Effective mass along ∇z from the ground state's density, in a body-centred tetragonal lattice with space group I4₁/a

In the infinite continuum, H = −∇² + (∇²√ρ)/√ρ has ground state √ρ, where

ρ = 1 − 0.25 C₁ + 0.35 C₂
C₁ = cos x cos z + sin y sin z
C₂ = sin(2x + y) sin z − cos(x − 2y) cos z

The coordinates are the phases of the reciprocal basis vectors, in which ∇² = ∂x² + ∂y² + 1.5∂z². For small k along ∇z the lowest band is φ|k|². Bound φ = m/m*, which is also a mean-field condensate's superfluid fraction at this density.

Bounds are rounded outwards (lower ones down, upper ones up). Percentages come from the printed numbers.

For periodic u, the state √ρ exp(iκ(z + u)) has energy κ²J, where J = ⟨ρ|∇(z + u)|²⟩ is a mean over the cell. The best u is exact to order κ², so φ = min J/1.5. Subdividing the cell proves 0.36 ≤ ρ ≤ 1.64, so φ ≥ 0.36. By Cauchy–Schwarz, any conserved current also gives a lower bound. A uniform one gives φ ≥ 1/⟨1/ρ⟩ ≥ 0.89, and straight streamlines (Leggett) the mean of each line's harmonic mean, φ ≥ 0.89. At fixed z, ρ averages to 1, so no u(z) improves on φ ≤ 1.

Any u has a residual r = ∇·ρ∇(z + u), and correcting it would lower J by exactly ⟨r (−∇·ρ∇)⁻¹ r⟩. Replacing ρ there by its extremes puts the minimum between J − R/0.36 and J − R/1.64, where R = ⟨r (−∇²)⁻¹ r⟩. These ten waves are needed, with −∇²f = tf:

wave | t | mean square
f₁ = cos x sin z − sin y cos z | 2.5 | 1/2
f₂ = sin(2x + y) cos z + cos(x − 2y) sin z | 6.5 | 1/2
f₃ = sin x cos y | 2 | 1/4
f₄ = cos x sin y cos 2z | 8 | 1/8
f₅ = sin(3x + y) − sin(x − 3y) | 10 | 1
f₆ = cos 2x sin 2z + cos 2y sin 2z | 10 | 1/2
f₇ = sin 2x sin 2y sin 2z | 14 | 1/8
f₈ = sin(3x + y) cos 2z + sin(x − 3y) cos 2z | 16 | 1/2
f₉ = sin(3x − y) cos 2z + sin(x + 3y) cos 2z | 16 | 1/2
f₁₀ = cos(4x + 2y) sin 2z + cos(2x − 4y) sin 2z | 26 | 1/2

∇z·∇C₁ = −1.5 f₁ and ∇z·∇C₂ = 1.5 f₂. So u = 0 has r = 0.375 f₁ + 0.525 f₂ and R = 0.375²×(1/2)/2.5 + 0.525²×(1/2)/6.5 ≈ 0.04933, giving 0.908 ≤ φ ≤ 0.980. Next vary u in f₁ and f₂.

−∇·(C₁∇f₁) = −4 f₄ + (5/4) f₆
−∇·(C₂∇f₁) = −(1/2) f₃ − f₄ + (3/4) f₅ − (3/4) f₆ − (5/2) f₇ − (3/2) f₈
−∇·(C₁∇f₂) = (3/2) f₃ + 3 f₄ + (7/4) f₅ + (7/4) f₆ + (9/2) f₇ + (5/2) f₈
−∇·(C₂∇f₂) = −4 f₉ − (13/4) f₁₀

With coefficients c₁ and c₂, J = 1.5 − 0.375 c₁ − 0.525 c₂ + 1.25 c₁² + 3.25 c₂². Near its minimum, u = 0.15 f₁ + 0.08 f₂ has J ≈ 1.45068 and
r = 0.005 f₂ + 0.05625 f₃ − 0.0375 f₄ − 0.004375 f₅ + 0.12125 f₆ + 0.22125 f₇ + 0.12875 f₈ + 0.112 f₉ + 0.091 f₁₀.
Then R ≈ 0.00266 (its largest parts being 28% from f₆, 19% from f₈ and 16% from f₇), so 0.9621 ≤ φ ≤ 0.9661. The best u has the symmetry of ∇z·∇ρ, and all such waves up to a cutoff give:

symmetrized waves in u | J/1.5 ≤ | φ ≥ | φ ≤ | width/(1 − φ) | time
4 with t ≤ 6.5 | 0.9669 | 0.9625 | 0.9659 | 9.7% | 0.9 ms
9 with t ≤ 10.5 | 0.9664 | 0.9632 | 0.9657 | 7.2% | 0.7 ms
20 with t ≤ 18.5 | 0.96532 | 0.96473 | 0.96519 | 1.3% | 5 ms
46 with t ≤ 34 | 0.965107 | 0.965016 | 0.965087 | 0.20% | 2 ms
102 with t ≤ 60 | 0.9650701 | 0.9650651 | 0.9650690 | 0.011% | 5 ms
226 with t ≤ 102.5 | 0.96506794 | 0.96506770 | 0.96506789 | 0.00054% | 11 ms

So 1.03619653 ≤ m*/m ≤ 1.03619674. Second order in ρ − 1 gives 1 − 0.04933/1.5, which is provably too high, by about 5.9% of 1 − φ. Along ∇x, φ lies in [0.9684, 0.9685], so that direction is lighter.

Changing the modulation gives:

ρ | second order | certified φ
1 − 0.125 C₁ + 0.175 C₂ | 0.9918 | [0.9916, 0.9917]
1 + 0.35 C₂ | 0.9859 | [0.9854, 0.9855]
1 − 0.25 C₁ | 0.9813 | [0.9809, 0.9810]